The anatomy of a DQG certificate for singlet InH₂⁻, (6e, 6o)

The model geometry, chosen for the singlet, is C2v, with these bond lengths in Å: each In–H 1.90. Angle: H1–In–H2 92°. H is the Coulomb Hamiltonian of 6 electrons in the 6 natural orbitals of a ¹A₁ CASSCF/def2-TZVP (core potential on In) solution, with 9 inner orbitals (4 a₁, 1 a₂, 2 b₁, 2 b₂) kept full. This finite model is defined by its integrals in double precision, and its lower bounds say nothing about the continuum.

Orbitals (C2v labels; main atomic weights):
1 (a₁): σ(In–H); H 1s 53%, In 5s 32%
2 (b₂): σ(In–H); H 1s 64%, In 5p 35%
3 (a₁): on In; In 5s 50%, In 5p 44%
4 (b₁): In 5pπ
5 (a₁): σ*(In–H); H 1s 40%, In 5p 35%
6 (b₂): σ*(In–H); In 5p 57%, H 1s 34%

The determinant Φ with occupations |222000⟩ lies at −190.3361 hartree. E is H's lowest singlet eigenvalue, in millihartree (mEh) from there, and −E will be called the correlation energy. Which spin and symmetry blocks of the D, Q and G conditions carry the lower bound, and which squares hold its slack?

Energy bounds are rounded outwards (lower ones down, upper ones up). The gaps and percentages that follow come from the printed numbers, except the channels' shares in Φ and Ψ, which are rounded to add up to 100%.

⟨H⟩ is linear in the one- and two-electron density matrices (the moments), so its minimum under conditions that every state obeys is a lower bound, here certified in interval arithmetic. The minimizing moments are called the optimum. With annihilators a, occupations n = a†a and their total N, ⟨B†B⟩ ≥ 0 for any linear combination B of monomials aa (D), a†a† (Q) or a†a (G). For aaa (T1) or a†aa (T2), the three-electron terms cancel in ⟨B†B + BB†⟩ ≥ 0. T2′ is ⟨B†B + CC†⟩ ≥ 0, where C is of type a†aa and B adds single annihilators to it. The moments are spin-invariant, and obey the sum rules ⟨X(N − 6)⟩ = ⟨XS_z⟩ = 0 for X = 1 or a†a. So the 6 electrons form 6 singlet and 9 triplet pairs, as do the 6 holes. The singlet operators are P(p,q) = (a_p↑a_q↓ + a_q↑a_p↓)/√2, P(p,p) = a_p↑a_p↓ and C(p,q) = (a†_p↑a_q↑ + a†_p↓a_q↓)/√2, and the triplets are represented by R(p,q) = a_p↑a_q↑ and M(p,q) = a†_p↑a_q↓. Each condition thus splits into a singlet and a triplet channel, which are matrices with a row for each operator.

Full CI (56 ¹A₁ functions) gives a state Ψ with the leading weights |222000⟩ 0.931, |220200⟩ 0.035, |112011⟩ 0.011, |202002⟩ 0.0050, |202020⟩ 0.0047, |211011⟩ 0.0032 and occupations 1.976, 1.964, 1.919, 0.076, 0.033, 0.032. Ψ proves E ≤ −46.5702 and is numerically exact, so a lower bound's gap to that is its own slack. DQG gives E ≥ −48.095 in 0.1 s, a gap of 1.5248 mEh, or 3.3% of the correlation energy.

The multipliers found write H − L = Σ w B†B, with L the bound and w ≥ 0 in mEh, up to the sum rules and the spin average. So in Φ the squares add up to −L = 48.095 mEh. These are the largest, with the leading terms of each normalized B (all such details are uncertified).
block | terms of B that annihilate Φ | its other terms | w | ⟨B†B⟩ in Φ | product
Q singlet A₁ | 0.83 P†(3,3) + 0.46 P†(1,3) − 0.16 P†(2,6) + … | 0.18 P†(4,4) + 0.04 P†(6,6) + … | 375 | 0.035 | 13.1
D singlet A₁ | 0.72 P(5,5) + 0.61 P(6,6) + 0.21 P(2,6) + … | 0.10 P(2,2) + 0.07 P(1,1) + 0.04 P(3,3) − 0.03 P(1,3) | 381 | 0.018 | 6.86
G triplet A₁ | 0.53 M(2,6) − 0.50 M(1,5) + 0.47 M(3,3) + … | −0.08 M(6,2) + 0.07 M(5,1) − 0.03 M(5,3) | 430 | 0.012 | 5.16
D singlet B₂ | 0.94 P(5,6) + 0.25 P(2,5) − 0.19 P(1,6) + … | −0.10 P(1,2) + 0.05 P(2,3) | 371 | 0.013 | 4.82
That is 62% of the sum.

In Ψ they add up to the gap, and the bound would be exact if every B annihilated Ψ. These are the largest there.
block | terms of B that annihilate Φ | its other terms | w | ⟨B†B⟩ in Ψ | product
Q singlet A₁ | 0.83 P†(3,3) + 0.46 P†(1,3) − 0.16 P†(2,6) + … | 0.18 P†(4,4) + 0.04 P†(6,6) + … | 375 | 0.00053 | 0.199
G singlet A₁ | 0.46 C(4,4) − 0.41 C(2,6) + 0.34 C(1,3) + … | 0.43 C(3,3) − 0.27 C(2,2) − 0.16 C(1,1) + … | 293 | 0.00064 | 0.188
G singlet B₂ | 0.56 C(1,2) − 0.48 C(5,6) − 0.44 C(6,5) + … | −0.03 C(5,2) − 0.02 C(6,3) + 0.02 C(6,1) | 531 | 0.00025 | 0.133
G triplet A₁ | 0.53 M(2,6) − 0.50 M(1,5) + 0.47 M(3,3) + … | −0.08 M(6,2) + 0.07 M(5,1) − 0.03 M(5,3) | 430 | 0.00030 | 0.129
That is 43% of the sum.

Each channel's share of those two sums, over all its squares before rounding, and the bound without it:
channel | rows | in Φ | in Ψ | E ≥ without it | factor on the gap
D singlet | 21 | 27% | 14% | −49.37 | ×1.84
D triplet | 15 | < 1% | < 1% | −48.095 | ×1.00
Q singlet | 21 | 36% | 21% | −50.79 | ×2.77
Q triplet | 15 | < 1% | < 1% | −48.101 | ×1.00
G singlet | 36 | 13% | 37% | −52.80 | ×4.09
G triplet | 36 | 24% | 28% | −52.65 | ×3.99

Without the G singlet, the optimum violates G, for example on orbitals 2 [σ(In–H)], 3 [on In] and 5, 6 [σ*(In–H)]. Take B₁ = a†₅↓a₂↓, B₂ = a†₆↑a₃↑ and B₃ = a†₂↑a₅↑.
rounded mean of | Ψ | optimum
B₁†B₁ = n₂↓(1−n₅↓) = n₂↓ − n₂↓n₅↓ | 0.975 | 0.974
B₂†B₂ = n₃↑(1−n₆↑) = n₃↑ − n₃↑n₆↑ | 0.946 | 0.956
B₃†B₃ = (1−n₂↑)n₅↑ = n₅↑ − n₂↑n₅↑ | 0.009 | 0.015
B₁†B₂ = a†₂↓a₅↓a†₆↑a₃↑ = −a†₂↓a†₆↑a₅↓a₃↑ | 0.000 | 0.000
B₁†B₃ = a†₂↓a₅↓a†₂↑a₅↑ = a†₂↑a†₂↓a₅↓a₅↑ | −0.069 | −0.105
B₂†B₃ = a†₃↑a₆↑a†₂↑a₅↑ = a†₂↑a†₃↑a₆↑a₅↑ | −0.004 | −0.121
For B = B₁ + B₂ + 7B₃, the last column gives ⟨B†B⟩ = 0.974 + 0.956 + 49×0.015 + 2×0.000 − 14×0.105 − 14×0.121 = −0.499, against 1.340 in Ψ.

Without the G triplet, the optimum violates G, for example on orbitals 5, 6 [σ*(In–H)]. Take B₁ = a†₅↑a₆↓ and B₂ = a†₆↑a₅↓.
rounded mean of | Ψ | optimum
B₁†B₁ = (1−n₅↑)n₆↓ = n₆↓ − n₅↑n₆↓ | 0.008 | 0.001
B₂†B₂ = n₅↓(1−n₆↑) = n₅↓ − n₅↓n₆↑ | 0.009 | 0.001
B₁†B₂ = a†₆↓a₅↑a†₆↑a₅↓ = −a†₆↑a†₆↓a₅↓a₅↑ | −0.008 | −0.009
In the last column the cross term's size exceeds the Cauchy–Schwarz limit √(0.001×0.001) = 0.001. For B = B₁ + B₂, ⟨B†B⟩ = 0.001 + 0.001 − 2×0.009 = −0.016, against 0.001 in Ψ.

Without the Q singlet, the optimum violates Q, for example on orbitals 1 [σ(In–H)], 3 [on In] and 4 [In 5pπ]. Take B₁ = a†₄↑a†₄↓, B₂ = a†₃↑a†₃↓ and B₃ = a†₁↑a†₁↓.
rounded mean of | Ψ | optimum
B₁†B₁ = (1−n₄↑)(1−n₄↓) = 1 − n₄↑ − n₄↓ + n₄↑n₄↓ | 0.962 | 0.957
B₂†B₂ = (1−n₃↑)(1−n₃↓) = 1 − n₃↑ − n₃↓ + n₃↑n₃↓ | 0.037 | 0.039
B₃†B₃ = (1−n₁↑)(1−n₁↓) = 1 − n₁↑ − n₁↓ + n₁↑n₁↓ | 0.005 | 0.008
B₁†B₂ = a₄↓a₄↑a†₃↑a†₃↓ = a†₃↑a†₃↓a₄↓a₄↑ | −0.186 | −0.192
B₁†B₃ = a₄↓a₄↑a†₁↑a†₁↓ = a†₁↑a†₁↓a₄↓a₄↑ | −0.010 | −0.048
B₂†B₃ = a₃↓a₃↑a†₁↑a†₁↓ = a†₁↑a†₁↓a₃↓a₃↑ | 0.004 | 0.000
For B = B₁ + 4B₂ + 3B₃, the last column gives ⟨B†B⟩ = 0.957 + 16×0.039 + 9×0.008 − 8×0.192 − 6×0.048 + 24×0.000 = −0.171, against 0.147 in Ψ.

Without the D singlet, the optimum violates D, for example on orbitals 3 [on In], 4 [In 5pπ] and 6 [σ*(In–H)]. Take B₁ = a₃↓a₃↑, B₂ = a₄↓a₄↑ and B₃ = a₆↓a₆↑.
rounded mean of | Ψ | optimum
B₁†B₁ = n₃↑n₃↓ | 0.957 | 0.952
B₂†B₂ = n₄↑n₄↓ | 0.038 | 0.042
B₃†B₃ = n₆↑n₆↓ | 0.008 | 0.008
B₁†B₂ = a†₃↑a†₃↓a₄↓a₄↑ | −0.186 | −0.193
B₁†B₃ = a†₃↑a†₃↓a₆↓a₆↑ | −0.027 | −0.050
B₂†B₃ = a†₄↑a†₄↓a₆↓a₆↑ | 0.005 | −0.022
For B = B₁ + 3B₂ + 3B₃, the last column gives ⟨B†B⟩ = 0.952 + 9×0.042 + 9×0.008 − 6×0.193 − 6×0.050 − 18×0.022 = −0.452, against 0.183 in Ψ.

Dropping a single symmetry block of G gives these lower bounds, and factors on the gap.
symmetry | rows | singlet | triplet
A₁ | 14 | −49.52 (×1.93) | −51.29 (×3.10)
A₂ | 4 | −48.095 (×1.00) | −48.095 (×1.00)
B₁ | 6 | −48.104 (×1.01) | −48.095 (×1.00)
B₂ | 12 | −51.40 (×3.17) | −49.31 (×1.80)

Adding three-index channels to DQG, one at a time:
added | rows | E ≥ | gap closed | seconds
T1 doublet | 70 | −46.838 | 82% | 0.2
T1 quartet | 20 | −47.881 | 14% | 0.1
T2′ doublet | 222 | −46.5766 | 99.6% | 0.4
T2′ quartet | 90 | −46.873 | 80% | 0.2
all four | 402 | −46.5766 | 99.6% | 0.6